Casimir bounds for a Heisenberg magnet on a graph of eight sites and 14 bonds

Site i has spin sᵢ and spin vector Sᵢ (ħ = 1). Enclose the lowest eigenvalue E₀ of
  (a) H = S₁·S₂ + S₁·S₃ + S₂·S₃ + S₂·S₄ + S₂·S₅ + S₂·S₆ + S₃·S₄ + S₃·S₅ + S₃·S₆ + S₅·S₆ + S₅·S₇ + S₅·S₈ + S₆·S₇ + S₆·S₈, with spin 1/2 on sites 1, 4, 7 and 8; 3/2 on sites 2, 3, 5 and 6
  (b) H = S₁·S₂ + 3S₁·S₃ + 3S₂·S₃ + S₂·S₄ + S₂·S₅ + S₂·S₆ + 3S₃·S₄ + S₃·S₅ + S₃·S₆ + 3S₅·S₆ + S₅·S₇ + S₅·S₈ + 3S₆·S₇ + 3S₆·S₈, with all spins 1/2

Bounds are rounded outwards (lower ones down, upper ones up). Percentages come from the rounded numbers as printed.

(a) Giving each term its own lowest eigenvalue, E₀ ≥ −65/2. Larger blocks can do better, and the addition of angular momenta solves some of them.

If the spins of two groups of sites add up to p ≥ q, the scalar product of their spin vectors is at least −q(p + 1). Allowing stars (a site with some of its neighbours), write H as the sum of the left sides in
  (1/2)S₁·(S₂ + S₃) ≥ −(1/2)·(1/2)·4 = −1
  (1/2)S₂·(S₁ + S₃ + S₄ + S₅ + S₆) ≥ −(1/2)·(3/2)·(13/2) = −39/8
  (1/2)S₃·(S₁ + S₂ + S₄ + S₅ + S₆) ≥ −39/8
  (1/2)S₄·(S₂ + S₃) ≥ −1
  (1/2)S₅·(S₂ + S₃ + S₆ + S₇ + S₈) ≥ −39/8
  (1/2)S₆·(S₂ + S₃ + S₅ + S₇ + S₈) ≥ −39/8
  (1/2)S₇·(S₅ + S₆) ≥ −1
  (1/2)S₈·(S₅ + S₆) ≥ −1
The shared terms add up: 1/2 + 1/2 = 1 for S₁·S₂, S₁·S₃, S₂·S₃, S₂·S₄, S₂·S₅, S₂·S₆, S₃·S₄, S₃·S₅, S₃·S₆, S₅·S₆, S₅·S₇, S₅·S₈, S₆·S₇, S₆·S₈. So E₀ ≥ −47/2 = −23.5.

Over all pairs of a group with total spin S, Σ Sᵢ·Sⱼ = [S(S+1) − Σ sᵢ(sᵢ+1)]/2. Allowing fully connected groups, write H as the sum of the left sides in
  S₁·(S₂ + S₃) ≥ −(1/2)·4 = −2
  S₄·(S₂ + S₃) ≥ −2
  S₇·(S₅ + S₆) ≥ −2
  S₈·(S₅ + S₆) ≥ −2
  S₂·S₃ + S₂·S₅ + S₂·S₆ + S₃·S₅ + S₃·S₆ + S₅·S₆ ≥ (0 − 4·(15/4))/2 = −15/2
So E₀ ≥ −31/2 = −15.5. Allowing bipartite blocks (two groups with every bond between them) gains nothing.

For an upper bound, take the state with
  S₂ + S₃ + S₇ + S₈ (spin 4) and S₁ + S₄ + S₅ + S₆ (spin 4) coupled to spin 0, with scalar product −20
In a group of sites at its largest spin p, Sᵢ acts as sᵢ/p times the group's spin, and an inner bond gives sᵢsⱼ. This gives ⟨H⟩ = −15/16 − 15/16 + 9/4 − 15/16 − 45/16 − 45/16 − 15/16 − 45/16 − 45/16 + 9/4 − 15/16 − 15/16 − 15/16 − 15/16 = −57/4 = −14.25.

Hence −15.5 ≤ E₀ ≤ −14.25, a gap of 8.8% of the trial energy's depth below the spectrum's mean (at 0). Numerically (uncertified) E₀ ≈ −14.3557, so the lower bound has 92% of the slack.

(b) Term by term, E₀ ≥ −39/2.

Allowing stars, write H as the sum of the left sides in
  (1/2)S₁·(S₂ + S₃) ≥ −(1/2)·(1/2)·2 = −1/2
  (1/2)S₂·(S₁ + S₃ + S₄ + S₅ + S₆) ≥ −(1/2)·(1/2)·(7/2) = −7/8
  2S₃·(S₁ + S₂ + S₄) ≥ −2·(1/2)·(5/2) = −5/2
  (1/2)S₃·(S₁ + S₂ + S₄ + S₅ + S₆) ≥ −7/8
  (1/2)S₄·(S₂ + S₃) ≥ −1/2
  (1/2)S₅·(S₂ + S₃ + S₆ + S₇ + S₈) ≥ −7/8
  2S₆·(S₅ + S₇ + S₈) ≥ −5/2
  (1/2)S₆·(S₂ + S₃ + S₅ + S₇ + S₈) ≥ −7/8
  (1/2)S₇·(S₅ + S₆) ≥ −1/2
  (1/2)S₈·(S₅ + S₆) ≥ −1/2
Here 1/2 + 1/2 = 1 for S₁·S₂, S₂·S₄, S₂·S₅, S₂·S₆, S₃·S₅, S₃·S₆, S₅·S₇, S₅·S₈; 1/2 + 2 + 1/2 = 3 for S₁·S₃, S₂·S₃, S₅·S₆; 2 + 1/2 + 1/2 = 3 for S₃·S₄, S₆·S₇, S₆·S₈. So E₀ ≥ −21/2 = −10.5.

Allowing fully connected groups, write H as the sum of the left sides in
  2S₃·(S₁ + S₄) ≥ −2·(1/2)·2 = −2
  2S₆·(S₇ + S₈) ≥ −2
  S₁·S₂ + S₁·S₃ + S₂·S₃ ≥ (3/4 − 3·(3/4))/2 = −3/4
  S₂·S₃ + S₂·S₄ + S₃·S₄ ≥ −3/4
  S₂·S₃ + S₂·S₅ + S₂·S₆ + S₃·S₅ + S₃·S₆ + S₅·S₆ ≥ (0 − 4·(3/4))/2 = −3/2
  S₅·S₆ + S₅·S₇ + S₆·S₇ ≥ −3/4
  S₅·S₆ + S₅·S₈ + S₆·S₈ ≥ −3/4
Here 2 + 1 = 3 for S₁·S₃, S₃·S₄, S₆·S₇, S₆·S₈; 1 + 1 + 1 = 3 for S₂·S₃, S₅·S₆. So E₀ ≥ −17/2 = −8.5. Allowing bipartite blocks gains nothing.

For an upper bound, take a + b + c − d, where a = (1,2)(3,4)(5,7)(6,8), b = (1,3)(2,4)(5,8)(6,7), c = (1,3)(2,5)(4,7)(6,8), d = (1,8)(2,5)(3,4)(6,7) are products of singlets (↑↓ − ↓↑)/√2. Between two of them, Sᵢ·Sⱼ is −3/4 or 3/4 times the overlap if their bonds link i to j in an odd or even number of steps, and otherwise 0. So
  ⟨a|H|a⟩ = (3/4)(−1 − 3 − 1 − 3) = −6
  ⟨a|b⟩ = 1/4, ⟨a|H|b⟩ = (3/16)(−1 − 3 + 3 − 1 − 3 + 3 − 1 − 1 − 3 − 3) = −15/8
  ⟨a|c⟩ = 1/4, ⟨a|H|c⟩ = (3/16)(−1 − 3 + 3 − 1 − 1 − 3 − 1 − 1 − 3) = −33/16
  ⟨a|d⟩ = −1/4, ⟨a|H|d⟩ = (−3/16)(−1 − 1 − 1 − 3 + 3 − 1 − 1 − 3 − 3) = 33/16
  ⟨b|H|b⟩ = (3/4)(−3 − 1 − 1 − 3) = −6
  ⟨b|c⟩ = 1/4, ⟨b|H|c⟩ = (3/16)(−3 − 1 − 1 − 1 + 3 − 1 − 1 − 3 − 3) = −33/16
  ⟨b|d⟩ = −1/4, ⟨b|H|d⟩ = (−3/16)(−1 − 3 + 3 − 1 − 1 − 3 − 1 − 1 − 3) = 33/16
  ⟨c|H|c⟩ = (3/4)(−3 − 1 − 3) = −21/4
  ⟨c|d⟩ = −1/4, ⟨c|H|d⟩ = (−3/16)(−3 − 1 − 3 − 1 − 3 − 3) = 21/8
  ⟨d|H|d⟩ = (3/4)(−1 − 3 − 3) = −21/4
and ⟨H⟩ = [−6 + 2·(−15/8) + 2·(−33/16) − 2·(33/16) − 6 + 2·(−33/16) − 2·(33/16) − 21/4 − 2·(21/8) − 21/4]/[1 + 2·(1/4) + 2·(1/4) − 2·(−1/4) + 1 + 2·(1/4) − 2·(−1/4) + 1 − 2·(−1/4) + 1] = −48/7 ≤ −6.8571.

Hence −8.5 ≤ E₀ ≤ −6.8571, a gap of 24% of the trial energy's depth below the spectrum's mean (at 0). Numerically E₀ ≈ −7.1164, so the lower bound has 84% of the slack.